Weighted clusters for the spin-1/2 Heisenberg model in a field on a bond-depleted triangular lattice, J = (1, 1, 1), h = 0.5

Spins 1/2 sit on an infinite triangular lattice with 4/9 of its bonds removed. Its 2D cell has three sites (A, B1, B2), and B1(1,0) is B1 shifted by (1,0) cells. Each cell's five bonds form three symmetry classes:
class 1, J₁ = 1: A–B1, A–B2 (making three-site paths)
class 2, J₂ = 1: A–B1(1,0), A–B2(0,−1) (making three-site paths)
class 3, J₃ = 1: B1–B2 (making dimers)
H = Σ J Sᵢ·Sⱼ − h Σ Sᶻᵢ counts each bond once, with h = 0.5 and ħ = 1. Bound the ground-state energy per site, e.

Bounds are rounded outwards (lower ones down, upper ones up), and the levels in the term-by-term sum down. Unless stated otherwise, gaps and percentages come from the printed numbers.

Let c₁, c₂, c₃ be the means of ⟨S·S⟩ over each class and m(A), m(B) those of ⟨Sᶻ⟩ over each letter's sites. Then e = (2/3)c₁ + (2/3)c₂ + (1/3)c₃ − (1/6)m(A) − (1/3)m(B). Let each bond take the field 0.125 |J| from an A site and (1/6)|J| from a B site. One bond splits by its total Sᶻ, with levels −0.25 ± √(0.5² + (1/48)²), 5/48, 19/48 in classes 1 and 2; −0.75, 0.25, 1/12, 5/12 in class 3. Term by term, e ≥ −(4/3) × 0.7505 − (1/3) × 0.75 > −1.2507.

Any state bounds e from above. These repeat a unit along the given cell vectors, perhaps with commuting or disjoint gates on top, so that interval arithmetic can evaluate them on the infinite lattice.
optimized unit | repeated by | e ≤
three unentangled spins | (1,0) (0,1) | −0.3333
three spins with 5 commuting gates exp(−iθSᶻSᶻ), one a bond, in local axes | (1,0) (0,1) | −0.4732
one 12-site cluster | (2,0) (1,−2) | −0.4505
one 12-site cluster joined by three 4-site gates | (2,0) (1,−2) | −0.4897

For Anderson's cluster bound, spread one cell's total couplings, 2 for c₁, 2 for c₂, 1 for c₃, −0.5 for m(A) and −1 for m(B), over the matching terms in a cluster, to make an operator W. Averaged over its symmetry copies, ⟨W⟩ = 3e in the ground state, so e ≥ λ/3 for its lowest eigenvalue λ. The weights can be tuned, and other terms added with weights that cancel over equivalent places, since neither changes that average. These are six of 50 clusters tried with tuned weights, each the best trade-off of bound and simplicity in its size range, except V, picked as a weaker contrast:
I, B1 with its three neighbours and two further sites: B1, B2, A, A(−1,0), B2(0,−1), B1(1,0)
II, a class-1 bond with its four neighbours and two further sites: A, B1, B2, B2(0,−1), A(−1,0), B1(1,0), A(1,0), B2(1,0)
III, B1 with its three neighbours and six further sites: B1, B2, A, A(−1,0), B2(−1,0), B1(−1,0), B2(0,−1), B1(1,0), A(0,1), B2(−1,−1)
IV, A with its four neighbours and seven further sites: A, B1(1,0), B2(0,−1), A(1,0), A(0,−1), B1(1,−1), B2(1,−1), A(1,−1), B1, B2, B1(0,−1), B2(1,0)
V, a 7-site ring with three of its seven neighbours and two further sites: A, B1, A(−1,0), B2(−1,−1), A(−1,−1), B1(0,−1), B2(0,−1), A(0,−1), B1(1,0), B2(−1,−2), A(1,0), A(−1,−2)
VI, a class-3 bond with its three neighbours and nine further sites: B1, B2, A, A(−1,0), A(0,1), B1(0,1), B2(−1,0), A(−1,1), B1(−1,0), B2(0,1), B1(1,1), B2(−1,−1), B1(−1,−1), B2(1,1)

The table has certified lower bounds on e, with the number of free weights in brackets. The gap is from a row's best bound to the best trial state's energy, relative to that energy's magnitude, 0.4897.
cluster | sites | bonds by class | equal weights | tuned weights | added pair terms | added three-site terms | gap | seconds
I | 6 | 2+3+1 | −0.6252 | −0.5554 (7) | −0.5543 (17) | −0.5537 (35) | 13% | 0.3
II | 8 | 4+3+2 | −0.6361 | −0.5398 (12) | −0.5370 (32) | −0.5336 (66) | 9.0% | 1
III | 10 | 4+5+2 | −0.5970 | −0.5285 (16) | −0.5219 (58) | −0.5177 (169) | 5.7% | 14
IV | 12 | 8+4+4 | −0.6109 | −0.5276 (11) | −0.5202 (39) | −0.5171 (118) | 5.6% | 21
V | 12 | 6+6+1 | −0.6989 | −0.5599 (9) | −0.5527 (29) | −0.5508 (69) | 12% | 14
VI | 14 | 6+6+5 | −0.5873 | −0.5227 (12) | −0.5136 (50) | not run | 4.9% | 26
On VI, tuned weights close 66% of the gap from −0.5873 and added pair terms 9.3%. The 10 sites of III beat the 12 of V by 0.0331.

Number the sites of VI from 1 to 14. Each row's terms share its weight evenly.
for | terms | equal weight | mean in a ground state of that W | tuned weight
c₁ | 1–3, 2–3 | 2/3 | −0.457 | 0.455
c₁ | 4–7, 5–6 | 2/3 | −0.281 | 0.846
c₁ | 4–9, 5–10 | 2/3 | −0.421 | 0.699
c₂ | 1–4, 2–5 | 2/3 | −0.345 | 1.083
c₂ | 4–12, 5–11 | 2/3 | −0.283 | 0.716
c₂ | 6–8, 7–8 | 2/3 | −0.482 | 0.201
c₃ | 1–2 | 0.2 | 0.192 | 0.482
c₃ | 6–10, 7–9 | 0.4 | 0.141 | 0.448
c₃ | 11–14, 12–13 | 0.4 | −0.641 | 0.07
m(A) | 3 | −0.125 | −0.124 | −0.063
m(A) | 4, 5 | −0.25 | −0.146 | −0.394
m(A) | 8 | −0.125 | −0.065 | −0.043
m(B) | 1, 2 | −0.2 | 0.213 | −0.624
m(B) | 6, 7 | −0.2 | 0.181 | −0.137
m(B) | 9, 10 | −0.2 | 0.330 | −0.081
m(B) | 11, 12 | −0.2 | 0.109 | −0.125
m(B) | 13, 14 | −0.2 | −0.093 | −0.033
Equal weights let c₃ be −0.641 on 11–14 but 0.192 on the equivalent 1–2. Tuning gives these two terms the weights 0.035 and 0.48, and both means become −0.119 in a mixture of the tuned W's lowest states. For total Sᶻ = −1, 0, 1, 2, 3, W's lowest levels are −1.5284, −1.5607, −1.5681, −1.5680, −1.5636, and no other sector goes below the least of them. With these rounded weights, interval Cholesky factorization proves W ≥ −1.5681, so e ≥ −0.5227.

That optimum still tells apart operators that the lattice makes equivalent. Added terms equalize the sets (a), (b) and (c) in turn, each the best of up to four tried, using three of the 38 further free weights.
set | added terms | mean just before its turn | weight
(a) | Sᶻ₃Sᶻ₁₁, Sᶻ₃Sᶻ₁₂ | −0.106 | −0.235
(a) | Sᶻ₄Sᶻ₆, Sᶻ₅Sᶻ₇ | −0.033 | 0.235
(b) | SˣSˣ + SʸSʸ on 3–11, 3–12 | −0.079 | −0.11
(b) | SˣSˣ + SʸSʸ on 4–6, 5–7 | 0.004 | 0.11
(c) | SˣSˣ + SʸSʸ on 1–6, 2–7 | 0.002 | 0.024
(c) | SˣSˣ + SʸSʸ on 9–13, 10–14 | −0.131 | −0.024
The 17 earlier weights are now 0.566, 0.771, 0.663, 1.136, 0.686, 0.178, 0.546, 0.403, 0.051, −0.046, −0.418, −0.036, −0.667, −0.117, −0.061, −0.131, −0.024. With this rounding, W ≥ −1.5512, so e ≥ −0.5171, a gain of 0.0056. With unrounded weights, the three steps bring 67%, 24% and 9% of the gain. The table's −0.5136 comes from a separate certificate, with all 50 free weights tuned to seven decimals.

The best lower bound is the table's entry for VI with added pair terms, whose certificate isn't printed. So −0.5136 ≤ e ≤ −0.4897, which is 0.1564 to 0.1803 below the unentangled state's −0.3333. Diagonalizing 12 sites with periods (2,−2) (1,1) gives an uncertified −0.4854, which the upper bound rules out for the infinite lattice.
uncertified mean | optimum of cluster VI | best trial state | difference × coefficient in e
c₁ | −0.1794 | −0.3051 | −0.0838
c₂ | −0.4154 | −0.3932 | 0.0148
c₃ | −0.2177 | 0.1774 | 0.1317
m(A) | −0.0625 | −0.3016 | 0.0399
m(B) | 0.1648 | 0.4008 | −0.0787
The last column adds up to 0.0239, which is cluster VI's gap.

Retuning cluster IV, without added terms, at other values of h gives these bounds, beside some of its uncertified means:
h | e ≥ | m(A) | m(B)
0.1 | −0.5113 | −0.01 | 0.03
0.3 | −0.5172 | −0.02 | 0.07
0.7 | −0.5491 | −0.13 | 0.26
0.9 | −0.5787 | −0.18 | 0.33
1.3 | −0.6455 | −0.18 | 0.35
Used as a trial state at another h, the original ground state has energy e + (−(1/3)m(A) − (2/3)m(B))(h − 0.5), which can't be below that row's bound. Since e ≤ −0.4897, h = 1.3 gives (1/3)m(A) + (2/3)m(B) ≤ (−0.6455 + 0.4897)/(−0.8) ≤ 0.195 and h = 0.1 gives (1/3)m(A) + (2/3)m(B) ≥ (−0.5113 + 0.4897)/0.4 ≥ −0.054.